Order of two Bloch levels at k = (0, 1/2, 0) in a monoclinic lattice with space group Pc

A particle in the infinite continuum has H = −∇² + V, with

V = 0.2 C₁ − 0.2 C₂ − 0.2 C₃ − 0.3 C₄
C₁ = cos y
C₂ = cos x
C₃ = sin x cos y
C₄ = cos(x − z) sin y

The coordinates are the phases bᵢ·r of the cell's reciprocal basis, so ∇² = ∂x² + 0.5∂x∂z + 0.75∂y² + 2∂z², with energies in units of ħ²b₁²/2m. Reciprocal vectors G = (h, j, l) have integer entries, and |G|² = h² + 0.5hl + 0.75j² + 2l².

At Bloch vector k = (0, 1/2, 0), sector A is odd under (x, y, z) → (x, −y, z + π). Sector B is even under (x, −y, z + π). Bound their lowest levels, E_A and E_B, and Δ = E_B − E_A.

Bounds are rounded outwards (lower ones down, upper ones up). Percentages and bounds on Δ come from the printed numbers.

Term by term V ≥ −(0.2×1 + 0.2×1 + 0.2×1 + 0.3×1) = −0.9, and subdividing the cell proves V ≥ v = −0.599.

Sector A has symmetrized waves of kinetic energy 0.1875, 1.1875, 1.1875, …, of which 15 are needed.

function | kinetic energy t | mean square
f₁ = sin(y/2) | 0.1875 | 1/2
f₂ = sin x sin(y/2) | 1.1875 | 1/4
f₃ = cos x sin(y/2) | 1.1875 | 1/4
f₄ = sin(3y/2) | 1.6875 | 1/2
f₅ = cos(y/2) cos z | 2.1875 | 1/4
f₆ = sin x sin(3y/2) | 2.6875 | 1/4
f₇ = cos x sin(3y/2) | 2.6875 | 1/4
f₈ = cos(x − z) cos(y/2) | 2.6875 | 1/4
f₉ = cos(3y/2) cos z | 3.6875 | 1/4
f₁₀ = sin 2x sin(y/2) | 4.1875 | 1/4
f₁₁ = cos 2x sin(y/2) | 4.1875 | 1/4
f₁₂ = cos(x − z) cos(3y/2) | 4.1875 | 1/4
f₁₃ = cos(2x − z) cos(y/2) | 5.1875 | 1/4
f₁₄ = sin 2x sin(3y/2) | 5.6875 | 1/4
f₁₅ = cos(2x − z) cos(3y/2) | 6.6875 | 1/4

C₁f₁ = −(1/2) f₁ + (1/2) f₄
C₂f₁ = f₃
C₃f₁ = −(1/2) f₂ + (1/2) f₆
C₄f₁ = (1/2) f₈ − (1/2) f₁₂
Vf₁ = −0.1 f₁ + 0.1 f₂ − 0.2 f₃ + 0.1 f₄ − 0.1 f₆ − 0.15 f₈ + 0.15 f₁₂
C₁f₃ = −(1/2) f₃ + (1/2) f₇
C₂f₃ = (1/2) f₁ + (1/2) f₁₁
C₃f₃ = −(1/4) f₁₀ + (1/4) f₁₄
C₄f₃ = (1/4) f₅ − (1/4) f₉ + (1/4) f₁₃ − (1/4) f₁₅
Vf₃ = −0.1 f₁ − 0.1 f₃ − 0.075 f₅ + 0.1 f₇ + 0.075 f₉ + 0.05 f₁₀ − 0.1 f₁₁ − 0.075 f₁₃ − 0.05 f₁₄ + 0.075 f₁₅

So f₁ has energy θ = 0.1875 − 0.1 = 0.0875, and squared couplings (after normalization) w₂ = 0.1²/2 = 0.005, w₃ = 0.2²/2 = 0.02, w₄ = 0.1² = 0.01, w₆ = 0.1²/2 = 0.005, w₈ = 0.15²/2 = 0.01125 and w₁₂ = 0.15²/2 = 0.01125. Orthogonal to f₁ and f₃, H ≥ t + v ≥ 1.1875 − 0.599 = 0.5885. So E = 0.0384 is a lower bound if the Schur complement of H − E on f₁ and f₃ is nonnegative. Each other function lowers that by at most the product of its couplings over t + v − E, which leaves 1/2 × [[a, b], [b, c]], with
a = 0.0491 − 0.005/0.5501 − 0.01/1.0501 − 0.01625/2.0501 − 0.01125/3.5501 ≥ 0.01939
c = 0.52455 − 0.0028125/1.5501 − 0.005/2.0501 − 0.0028125/3.0501 − 0.00625/3.5501 − 0.0028125/4.5501 − 0.00125/5.0501 − 0.0028125/6.0501 ≥ 0.51628
b = −0.1
As a > 0 and ac ≥ b², E_A ≥ 0.0384. From above, f₁ + u f₃ has energy (0.0875 − 0.2 u + 0.54375 u²)/(1 + 0.5 u²), and u = 0.2 gives E_A ≤ 0.0679.

Sector B starts at t = 0.1875, 1.1875, 1.1875, …, of which 15 are needed.

function | t | mean square
g₁ = cos(y/2) | 0.1875 | 1/2
g₂ = cos x cos(y/2) | 1.1875 | 1/4
g₃ = sin x cos(y/2) | 1.1875 | 1/4
g₄ = cos(3y/2) | 1.6875 | 1/2
g₅ = sin(y/2) cos z | 2.1875 | 1/4
g₆ = cos x cos(3y/2) | 2.6875 | 1/4
g₇ = sin x cos(3y/2) | 2.6875 | 1/4
g₈ = cos(x − z) sin(y/2) | 2.6875 | 1/4
g₉ = sin(3y/2) cos z | 3.6875 | 1/4
g₁₀ = cos 2x cos(y/2) | 4.1875 | 1/4
g₁₁ = sin 2x cos(y/2) | 4.1875 | 1/4
g₁₂ = cos(x − z) sin(3y/2) | 4.1875 | 1/4
g₁₃ = cos(2x − z) sin(y/2) | 5.1875 | 1/4
g₁₄ = sin 2x cos(3y/2) | 5.6875 | 1/4
g₁₅ = cos(2x − z) sin(3y/2) | 6.6875 | 1/4

C₁g₁ = (1/2) g₁ + (1/2) g₄
C₂g₁ = g₂
C₃g₁ = (1/2) g₃ + (1/2) g₇
C₄g₁ = (1/2) g₈ + (1/2) g₁₂
Vg₁ = 0.1 g₁ − 0.2 g₂ − 0.1 g₃ + 0.1 g₄ − 0.1 g₇ − 0.15 g₈ − 0.15 g₁₂
C₁g₂ = (1/2) g₂ + (1/2) g₆
C₂g₂ = (1/2) g₁ + (1/2) g₁₀
C₃g₂ = (1/4) g₁₁ + (1/4) g₁₄
C₄g₂ = (1/4) g₅ + (1/4) g₉ + (1/4) g₁₃ + (1/4) g₁₅
Vg₂ = −0.1 g₁ + 0.1 g₂ − 0.075 g₅ + 0.1 g₆ − 0.075 g₉ − 0.1 g₁₀ − 0.05 g₁₁ − 0.075 g₁₃ − 0.05 g₁₄ − 0.075 g₁₅

Here θ = 0.1875 + 0.1 = 0.2875, and w₂ = 0.2²/2 = 0.02, w₃ = 0.1²/2 = 0.005, w₄ = 0.1² = 0.01, w₇ = 0.1²/2 = 0.005, w₈ = 0.15²/2 = 0.01125 and w₁₂ = 0.15²/2 = 0.01125. Keeping g₁ and g₂, with E = 0.2305 below 1.1875 − 0.599:
a = 0.057 − 0.005/0.358 − 0.01/0.858 − 0.01625/1.858 − 0.01125/3.358 ≥ 0.01928
c = 0.5285 − 0.0028125/1.358 − 0.005/1.858 − 0.0028125/2.858 − 0.00625/3.358 − 0.0028125/4.358 − 0.00125/4.858 − 0.0028125/5.858 ≥ 0.5195
b = −0.1
As a > 0 and ac ≥ b², E_B ≥ 0.2305. From above, g₁ + u g₂ has energy (0.2875 − 0.2 u + 0.64375 u²)/(1 + 0.5 u²), and u = 0.2 gives E_B ≤ 0.2679.

So far 0.1626 ≤ Δ ≤ 0.2295, which already puts A lower. Now let P project on a sector's n functions of least kinetic energy, listed above or not. Ritz's upper bound ignores the rest. Schur's lower bound keeps the couplings to them, but lowers V to −0.599 among them. Aronszajn's lowers W = V + 0.599 ≥ 0 to WP(PWP)⁻¹PW, and also bounds the second level, which Temple's inequality needs.

sector | n | Ritz (upper) | Schur | Aronszajn | Temple | (upper − best lower)/splitting | time
A | 1 | 0.088 | 0.022 | 0.029 | −0.038 | 30% | 3 ms
A | 3 | 0.064 | 0.041 | 0.042 | 0.021 | 11% | 4 ms
A | 10 | 0.0505 | 0.0469 | 0.0469 | 0.0378 | 1.8% | 3 ms
A | 23 | 0.047465 | 0.047374 | 0.047376 | 0.046934 | 0.045% | 5 ms
A | 56 | 0.0473862 | 0.0473827 | 0.0473827 | 0.0473517 | 0.0018% | 10 ms
B | 1 | 0.288 | 0.199 | 0.208 | 0.079 | 40% | 4 ms
B | 3 | 0.264 | 0.240 | 0.241 | 0.219 | 12% | 4 ms
B | 10 | 0.2496 | 0.2462 | 0.2463 | 0.2384 | 1.7% | 5 ms
B | 23 | 0.246832 | 0.246740 | 0.246741 | 0.246302 | 0.046% | 6 ms
B | 56 | 0.2467532 | 0.2467483 | 0.2467484 | 0.2467053 | 0.0024% | 10 ms
B | 131 | 0.24674866 | 0.24674865 | 0.24674865 | 0.24674860 | 5.0×10⁻⁶% | 31 ms

Hence 0.19936245 ≤ Δ ≤ 0.19936596, and A is lower. Among all the levels at this k (uncertified), E_A is band 1 and E_B is band 2.

First-order perturbation theory gives Δ = 0.2. Second order gives 0.0875 − 0.025/1 − 0.01/1.5 − 0.01625/2.5 − 0.01125/4 ≈ 0.04652 for A, which is provably too low, by about 0.43% of |Δ|. For B it gives 0.2875 − 0.025/1 − 0.01/1.5 − 0.01625/2.5 − 0.01125/4 ≈ 0.24652, which is provably too low, by about 0.11% of |Δ|.

Against E_B ≈ 0.246749, at n = 10 the Ritz value, 0.249528, is 0.002779 too high and the Schur bound, 0.246284, is 0.000465 too low. The omitted part of the state has mean kinetic energy 4.2 and mean potential −0.04 (uncertified), where the bound assumes −0.599. Giving every omitted function the least of their kinetic energies, 3.6875, makes the Schur bound 0.245640, which multiplies its error by 2.4. Using the floor −0.9 instead makes the Schur bound 0.245967, which multiplies its error by 1.7.